40 particles with the Riesz repulsion 1/r² in a periodic 3D cell

40 identical classical particles lie in a periodic cell of volume 40, which is a cube. They and their images interact by v(r) = 1/r², in a uniform neutralizing background. Enclose e₀, the least value of the energy per particle e.

Bounds are rounded outwards (lower ones down, upper ones up). Gaps come from the printed bounds.

The edges are 3.42, 3.42, 3.42, and the wave exp(2πik·x) with indices (n₁ n₂ n₃) has k² = q/11.696, where q = n₁² + n₂² + n₃². Take Ewald's split v = s + w with s = ∫ exp(−τr²) dτ over τ > π, and let a hat denote the Fourier transform. Then e = b + ½ Σ s(r) + ½ Σ m ŵ(k). The first sum is over a particle's partners and images, averaged over particles, and the second over k ≠ 0, with m = |Σ exp(2πik·x)|²/1600. The constant is b = [−ŝ(0) − w(0)]/2 = −4.71239. Both sums are nonnegative, so e₀ ≥ −4.713.

A Bravais lattice fits if its reciprocal basis has integer indices with determinant ±40. The best found are:
basis | q | first three r (partners) | ½ Σ s | ½ Σ m ŵ | e, at most
(1 2 3) (1 −2 3) (3 2 −1) | 14, 14, 14 | 1.081 (4), 1.147 (8), 1.529 (4) | 0.0927 | 0.0842 | −4.5354
(0 3 2) (3 2 0) (1 −3 2) | 13, 13, 14 | 0.986 (2), 1.071 (2), 1.125 (2) | 0.1069 | 0.0933 | −4.5121
(1 −1 −3) (3 −2 1) (3 2 1) | 11, 14, 14 | 1.047 (4), 1.081 (4), 1.297 (4) | 0.1083 | 0.1003 | −4.5037
(2 −2 −2) (2 2 −2) (1 0 4) | 12, 12, 17 | 0.967 (2), 1.108 (4), 1.209 (4) | 0.1114 | 0.0984 | −4.5025
None of 304 numerical descents beats the first.

Following Delsarte and Yudin, move a function g(x) = Σ g_k cos(2πk·x)/40 from the first sum to the second. Both stay nonnegative if g lies below s summed over images and g_k ≥ −ŵ(k), and the bound rises by [g₀ − g(0)]/2. Linear programs find g, and Taylor bounds on boxes prove the inequality. Gaps are relative to the 0.177 between b and the upper bound. Unused waves have g_k = 0, so their ½ Σ m ŵ is dropped, which is listed for the best trial on the same scale. The relaxed (dual) optimum can give an unused wave an impossible m ≤ −0.002, and the first with k² < 5.5 is named.
q up to | waves | lower bound | gap | dropped | violated | seconds
4 | 32 | −4.702 | 94% | 48% | m(2 1 0) = −0.35 | 0.2
8 | 92 | −4.652 | 66% | 48% | m(2 2 1) = −0.22 | 0.4
14 | 250 | −4.5960 | 34% | 8.0% | m(3 3 1) = −0.050 | 0.6
27 | 618 | −4.5461 | 6.0% | under 0.1% | m(4 3 2) = −0.085 | 1.4
42 | 1188 | −4.5433 | 4.5% | under 0.1% | m(6 3 0) = −0.012 | 7.8
57 | 1838 | −4.5432 | 4.4% | under 0.1% | – | 19
So −4.5432 ≤ e₀ ≤ −4.5354.

Some waves of the best certificate, with m averaged over those related by symmetry (uncertified; 0 means zero within the solvers' tolerance):
indices | number | q | k | ŵ | ŵ + g_k | m, relaxed | m, trial
(1 0 0) | 6 | 1 | 0.292 | 4.98 | 5.14 | 0 | 0
(1 1 0) | 12 | 2 | 0.414 | 2.28 | 2.37 | 0 | 0
(1 1 1) | 8 | 3 | 0.506 | 1.27 | 1.31 | 0 | 0
(2 1 0) | 24 | 5 | 0.654 | 0.486 | 0.470 | 0 | 0
(2 1 1) | 24 | 6 | 0.716 | 0.318 | 0.287 | 0 | 0
(2 2 0) | 12 | 8 | 0.827 | 0.145 | 0.104 | 0 | 0
(2 2 1) | 24 | 9 | 0.877 | 0.0999 | 0.0598 | 0 | 0
(3 0 0) | 6 | 9 | 0.877 | 0.0999 | 0.0609 | 0 | 0
(3 1 0) | 24 | 10 | 0.925 | 0.0695 | 0.0327 | 0 | 0
(3 1 1) | 24 | 11 | 0.970 | 0.0488 | 0.016 | 0 | 0
(2 2 2) | 8 | 12 | 1.013 | 0.0345 | 0.0065 | 0 | 0
(3 2 0) | 24 | 13 | 1.054 | 0.0245 | 0.0019 | 0 | 0
(3 2 1) | 48 | 14 | 1.094 | 0.0175 | 0 | 0.14 | 0.17
(4 0 0) | 6 | 16 | 1.170 | 0.00905 | 0 | 0.16 | 0.33
(3 2 2) | 24 | 17 | 1.206 | 0.00654 | 0 | 0.087 | 0
(4 1 0) | 24 | 17 | 1.206 | 0.00654 | 0 | 0.11 | 0
(3 3 0) | 12 | 18 | 1.241 | 0.00474 | 0 | 0.12 | 0
(4 1 1) | 24 | 18 | 1.241 | 0.00474 | 0.00068 | 0 | 0
(3 3 1) | 24 | 19 | 1.275 | 0.00345 | 0.00097 | 0 | 0
(4 2 0) | 24 | 20 | 1.308 | 0.00251 | 0.00096 | 0 | 0.17
Over all waves, and from unrounded values, the trial's ½ Σ (ŵ + g_k) m is 34% of the gap, with 25% from (4 2 0), and its pairs' s − g is the rest.

The infinite fcc crystal has e = −4.5372. That lies within the enclosure, so no frustration is proved.